Choosing moments to bound the energy of a seven-site cluster with 14 bonds in the attractive Hubbard model

The seven sites have one orbital each, and the 14 bonds are 1–2–3–4–5–6, 1–4, 1–6, 1–7, 2–5, 2–7, 3–6, 3–7, 4–6 and 5–7. The Hamiltonian is H = −t Σ hᵢⱼ + U Σ nᵢ↑nᵢ↓, where hᵢⱼ = Σσ (c†ᵢσ cⱼσ + h.c.) hops along a bond. Here t = −1 and U = −6, so energies are in units of |t|.

E₀ is the lowest energy of this finite lattice model with six electrons. Which of nine families of constraints raise a lower bound on it most cheaply?

Bounds are rounded outwards (lower ones down, upper ones up, after a tiny safety margin that can shift even round values). Unless stated otherwise, gaps and percentages come from the printed numbers.

The one-electron levels are −3, −1 (twice), 0 (twice), 1 and 4, so six free electrons close a shell below a gap of 1.000, at a total of −10.00. With the interaction, the best determinant found gives E₀ ≤ −21.2148, and a Lanczos vector of spin 0 over 1225 determinants gives E₀ ≤ −22.3033. Their difference, 1.0885, serves as the correlation energy.

A ground state makes the matrix ⟨A†B⟩ positive semidefinite for A, B in any list of operators, and has ⟨A†(Σnᵢ − 6)⟩ = 0, so the least ⟨H⟩ under these conditions is a lower bound. The first list has 1, cᵢσ, nᵢ, nᵢ↑nᵢ↓, cᵢ↑cᵢ↓, the spins Sᵢ and their adjoints. Averaging over spin rotations and the 48 permutations of the sites that preserve H leaves 29 unknown moments, and the bound is −28.0001, which up to rounding is the free value plus U for three pairs. No state has the optimal moments found. They make site 2 empty, single and double with probabilities p₀ = 0.393, p₁ = 0.000 and p₂ = 0.607, for which Cauchy–Schwarz limits √(⟨h₁₂⟩² + ⟨h₂₃⟩² + ⟨h₂₅⟩² + ⟨h₂₇⟩²) to √(8p₁)(√p₀ + √p₂) = 0.00, yet they have √(0.571² + 0.571² + 0.571² + 1.571²) = 1.86.

At site 1 the equations of motion are
  [c₁↑, H] = c₂↑ + c₄↑ + c₆↑ + c₇↑ − 6n₁↓c₁↑,
  [n₁↓c₁↑, H] = −6n₁↓c₁↑ + (n₁↓c₂↑ − S⁻₁c₂↓ + c†₂↓c₁↑c₁↓) + (n₁↓c₄↑ − S⁻₁c₄↓ + c†₄↓c₁↑c₁↓) + (n₁↓c₆↑ − S⁻₁c₆↓ + c†₆↓c₁↑c₁↓) + (n₁↓c₇↑ − S⁻₁c₇↓ + c†₇↓c₁↑c₁↓).
They suggest some of these nine candidates, each taken together with adjoints, spin-rotated images and i ↔ j:
- Hubbard operators: nᵢ↓cᵢ↑ on the 7 sites
- bond hops: c†ᵢσ cⱼσ′ on the 14 bonds
- charge-dressed electrons: nᵢcⱼ↑ on the 14 bonds
- pair-dressed holes: c†ⱼ↓cᵢ↑cᵢ↓ on the 14 bonds
- exchange operators: Sᵢ·Sⱼ on the 14 bonds
- spin-dressed Hubbard operators: Sᶻᵢ(nⱼ↓ − ½)cⱼ↑ + S⁻ᵢ(nⱼ↑ − ½)cⱼ↓ on the 14 bonds
- distant charge dressings: nᵢcₖ↑ on the 7 pairs i, k two bonds apart
- two-site density matrices: ρ ⪰ 0 on the 14 bonds
- three-site density matrices: ρ ⪰ 0 on the 30 connected triples

Each round tries every candidate left. The table gives the share of the remaining gap that it closes, and in brackets the moments that it adds. Of those that close at least 2% and a third of the round's largest share, the best per added moment is kept. A row ends when its family is kept. We stop after six rounds. Figures for sets whose bounds aren't printed use unrounded values.

candidate | round 1 | round 2 | round 3 | round 4 | round 5 | round 6
Hubbard operators | 83% (9) | 78% (4)
bond hops | 67% (36) | 41% (33) | 1% (33) | 13% (25) | 1% (21) | 0% (17)
charge-dressed electrons | 0% (33) | 5% (28) | 52% (33)
pair-dressed holes | 0% (31) | 12% (28) | 19% (36) | 56% (45) | 57% (51)
exchange operators | 0% (16) | 0.1% (16) | 0% (16) | 0% (16) | 0% (16) | 0% (16)
spin-dressed Hubbard operators | 20% (38) | 13% (33) | 4% (34) | 5% (57) | 6% (69) | 10% (86)
distant charge dressings | 0% (18) | 0% (18) | 22% (18) | 27% (17)
two-site density matrices | 49% (5)
three-site density matrices | 73% (135) | 48% (130) | 37% (126) | 24% (104) | 13% (102) | 12% (81)

round | added | moments | largest block | seconds for the kept set | E₀ ≥ | gap/correlation energy
1 | two-site density matrices | 34 | 6 | 0.06 | −25.1956 | 266%
2 | Hubbard operators | 38 | 6 | 0.05 | −22.9264 | 57%
3 | charge-dressed electrons | 71 | 11 | 0.1 | −22.6031 | 28%
4 | distant charge dressings | 88 | 13 | 0.07 | −22.5207 | 20%
5 | pair-dressed holes | 139 | 18 | 0.1 | −22.3975 | 8.7%
6 | three-site density matrices | 220 | 18 | 0.2 | −22.3858 | 7.6%

The pair-dressed holes work together with the two-site density matrices: they raise the bound by under 0.001 in round 1, but by 0.341 in round 2. Once the Hubbard operators are in, the gain from three-site density matrices falls from 1.377 to 0.231. Leaving one family out of the final set multiplies its gap by 1.00 (two-site density matrices), 1.75 (Hubbard operators), 2.1 (charge-dressed electrons), 1.27 (distant charge dressings), 2.3 (pair-dressed holes) and 1.14 (three-site density matrices).

Here are some uncertified moments of the optima found, beside the symmetry-averaged trial state's. Some spin correlations are left out.

moment | round 1 | round 2 | round 6 | trial state
⟨n₁⟩ | 0.608 | 0.554 | 0.408 | 0.379
⟨n₂⟩ | 1.044 | 1.084 | 1.194 | 1.216
⟨n₁↑n₁↓⟩ | 0.273 | 0.223 | 0.138 | 0.122
⟨n₂↑n₂↓⟩ | 0.464 | 0.468 | 0.519 | 0.528
⟨h₁₂⟩ | −0.577 | −0.502 | −0.478 | −0.476
⟨h₂₇⟩ | −1.104 | −0.828 | −0.856 | −0.868
⟨S₁·S₂⟩ | – | – | −0.020 | −0.020
⟨S₂·S₇⟩ | – | – | −0.044 | −0.045

The mean occupations per one-electron orbital, each rounded on its own, are:

level | round 1 | round 2 | round 6 | trial state
−3.000 | 1.992 | 1.759 | 1.728 | 1.716
−1.000 | 1.596 | 1.498 | 1.622 | 1.650
0.000 | 0.404 | 0.389 | 0.202 | 0.172
1.000 | 0.000 | 0.425 | 0.507 | 0.520
4.000 | 0.008 | 0.041 | 0.117 | 0.121

With the multipliers checked in interval arithmetic, the families kept give −22.3858 ≤ E₀ ≤ −22.3033. For other values of U, here is the bracket with the first list and Hubbard operators, and the share of it that one more family closes.

U | −8 | −2 | 1 | 2 | 4 | 8 | 16
E₀ ≤ | −27.451 | −13.490 | −8.500 | −7.172 | −5.845 | −4.876 | −4.168
E₀ ≥ | −28.493 | −13.707 | −8.618 | −7.950 | −7.402 | −6.815 | −6.261
bond hops | 0% | 44% | 73% | 37% | 17% | 12% | 8%
charge-dressed electrons | 50% | 73% | 78% | 32% | 23% | 25% | 29%
pair-dressed holes | 23% | 33% | 28% | 15% | 6% | 4% | 2%
exchange operators | 0% | 0% | 0% | 0% | 0% | 0% | 0%
spin-dressed Hubbard operators | 14% | 31% | 28% | 23% | 22% | 27% | 35%
distant charge dressings | 16% | 32% | 30% | 6% | 6% | 8% | 9%
two-site density matrices | 35% | 41% | 11% | 42% | 32% | 33% | 40%
three-site density matrices | 58% | 69% | 84% | 70% | 54% | 54% | 58%